Solvable potentials from below for a cosh-type well in four-dimensional hyperbolic space

(a) A particle in four-dimensional hyperbolic space of curvature −1 has H = −∇² + V with V = (1/2) cosh⁴r + 4 sech²r (ħ²/2m = 1), where r is the distance from a fixed point. E₀ < E₁ < … are its levels among radial states. Bound the first levels from below, each by its own solvable potential, and enclose the spacing E₁ − E₀.
(b) As in (a), with V = 4 cosh⁴r + 4 sech²r.

Bounds are rounded outwards (lower ones down, upper ones up). Percentages and bounds on E₁ − E₀ come from the rounded numbers as printed.

(a) Here ∇²ψ = ψ″ + 3ψ′ coth r, with weight sinh³r. Put y = sech²r ∈ (0, 1], so that y′ = −2y tanh r, tanh²r = 1 − y and V = 1/(2y²) + 4y.

By the min–max principle, V ≥ V₀ + C everywhere puts each level at least C above the matching level of V₀. The best V₀ can differ for each n.

Level n = 0. The Pöschl–Teller potential V₀ = −12y has levels eₙ = 9/4 − (3/2 − 2n)² for n < 3/4, and a continuum from 9/4. Since
  y²(V − V₀ − 19/2) = 1/2 − 19y²/2 + 16y³ = (y − 2/5)²(29/10 + 16y) + (2/5)(y − 3/10)² ≥ 0
min–max gives E₀ ≥ 19/2.

Level n = 1. The Pöschl–Teller potential V₀ = −30y has levels eₙ = 9/4 − (7/2 − 2n)² for n < 7/4, and a continuum from 9/4. Since
  y²(V − V₀ − 31/2) = 1/2 − 31y²/2 + 34y³ = (y − 1/3)²(5/12 + 34y) + (27/4)(y − 7/27)² ≥ 0
min–max gives E₁ ≥ 31/2.

Level n = 2. The Pöschl–Teller potential V₀ = −56y has levels eₙ = 9/4 − (11/2 − 2n)² for n < 11/4, and a continuum from 9/4. Since
  y²(V − V₀ − 45/2) = 1/2 − 45y²/2 + 60y³ = (y − 1/4)²(15/2 + 60y) + 1/32 ≥ 0
min–max gives E₂ ≥ 45/2.

Upper bounds. The eigenvalues of H on any two-dimensional subspace, its Ritz values, lie above E₀ and E₁ in turn. Take φ = sech⁵r and the orthogonal χ = (y − 7/11)φ. Matrix elements are taken as (g, Hh) = ∫(g′h′ + Vgh). Averaging over the normalized φ², ⟨yⁿ⁺¹⟩/⟨yⁿ⟩ = (2n + 7)/(2n + 11), so ⟨1/y²⟩ = 21/5, ⟨1/y⟩ = 9/5, ⟨y⟩ = 7/11, ⟨y²⟩ = 63/143 and ⟨y³⟩ = 21/65. Then
  (φ, Hφ) = ⟨1/(2y²) + 25 − 21y⟩ = 21/10 + 25 − 147/11 = 1511/110
  (φ, Hχ) = ⟨−7/(22y²) + 1/(2y) − 175/11 + 532y/11 − 31y²⟩ = −147/110 + 9/10 − 175/11 + 3724/121 − 1953/143 = 6088/7865
  (χ, Hχ) = ⟨49/(242y²) − 7/(11y) + 2571/242 − 6419y/121 + 973y²/11 − 45y³⟩ = 1029/1210 − 63/55 + 2571/242 − 44933/1331 + 61299/1573 − 189/13 = 86612/86515
  ‖χ‖² = ⟨49/121 − 14y/11 + y²⟩ = 49/121 − 98/121 + 63/143 = 56/1573
The Ritz values solve (E − 1511/110)(E − 21653/770) = 4632968/275275, so E₀ ≤ 293/14 − √((2769/385)² + 4632968/275275) < 12.7 and E₁ ≤ 293/14 + √((2769/385)² + 4632968/275275) < 29.3.

So 9.5 ≤ E₀ ≤ 12.7 and 15.5 ≤ E₁ ≤ 29.3, which gives 2.8 ≤ E₁ − E₀ ≤ 19.8. Numerically (not certified) the levels are 12.06, 24.29 and 40.37, so the lower bounds 9.5, 15.5 and 22.5 miss by 21%, 72% and 146% of the first spacing.

(b) Put y = sech²r ∈ (0, 1], so that y′ = −2y tanh r, tanh²r = 1 − y and V = 4/y² + 4y.

Level n = 0. The Pöschl–Teller potential V₀ = −30y has levels eₙ = 9/4 − (7/2 − 2n)² for n < 7/4, and a continuum from 9/4. Since
  y²(V − V₀ − 157/5) = 4 − 157y²/5 + 34y³ = (y − 3/5)²(7/5 + 34y) + 8(y − 33/50)² + 7/625 ≥ 0
min–max gives E₀ ≥ −10 + 157/5 = 107/5.

Level n = 1. The Pöschl–Teller potential V₀ = −56y has levels eₙ = 9/4 − (11/2 − 2n)² for n < 11/4, and a continuum from 9/4. Since
  y²(V − V₀ − 367/8) = 4 − 367y²/8 + 60y³ = (y − 1/2)²(8 + 60y) + (49/8)(y − 4/7)² ≥ 0
min–max gives E₁ ≥ −10 + 367/8 = 287/8.

Level n = 2. The Pöschl–Teller potential V₀ = −110y has levels eₙ = 9/4 − (17/2 − 2n)² for n < 17/4, and a continuum from 9/4. Since
  y²(V − V₀ − 352/5) = 4 − 352y²/5 + 114y³ = (y − 2/5)²(4/5 + 114y) + 20(y − 11/25)² ≥ 0
min–max gives E₂ ≥ −18 + 352/5 = 262/5.

Upper bounds. Take φ = sech⁷r and the orthogonal χ = (y − 11/15)φ. Averaging over the normalized φ², ⟨yⁿ⁺¹⟩/⟨yⁿ⟩ = (2n + 11)/(2n + 15), so ⟨1/y²⟩ = 143/63, ⟨1/y⟩ = 13/9, ⟨y⟩ = 11/15, ⟨y²⟩ = 143/255 and ⟨y³⟩ = 143/323. Then
  (φ, Hφ) = ⟨4/y² + 49 − 45y⟩ = 572/63 + 49 − 33 = 1580/63
  (φ, Hχ) = ⟨−44/(15y²) + 4/y − 539/15 + 96y − 59y²⟩ = −6292/945 + 52/9 − 539/15 + 352/5 − 8437/255 = 8032/16065
  (χ, Hχ) = ⟨484/(225y²) − 88/(15y) + 6829/225 − 583y/5 + 2513y²/15 − 77y³⟩ = 69212/14175 − 1144/135 + 6829/225 − 6413/75 + 359359/3825 − 11011/323 = 5097424/4578525
  ‖χ‖² = ⟨121/225 − 22y/15 + y²⟩ = 121/225 − 242/225 + 143/255 = 88/3825
The Ritz values solve (E − 1580/63)(E − 637178/13167) = 8064128/742203, so E₀ ≤ 161233/4389 − √((153479/13167)² + 8064128/742203) < 24.7 and E₁ ≤ 161233/4389 + √((153479/13167)² + 8064128/742203) < 48.9.

So 21.4 ≤ E₀ ≤ 24.7 and 35.8 ≤ E₁ ≤ 48.9, which gives 11.1 ≤ E₁ − E₀ ≤ 27.5. Numerically (not certified) the levels are 24.19, 45.79 and 72.77, so the lower bounds 21.4, 35.8 and 52.4 miss by 13%, 46% and 94% of the first spacing.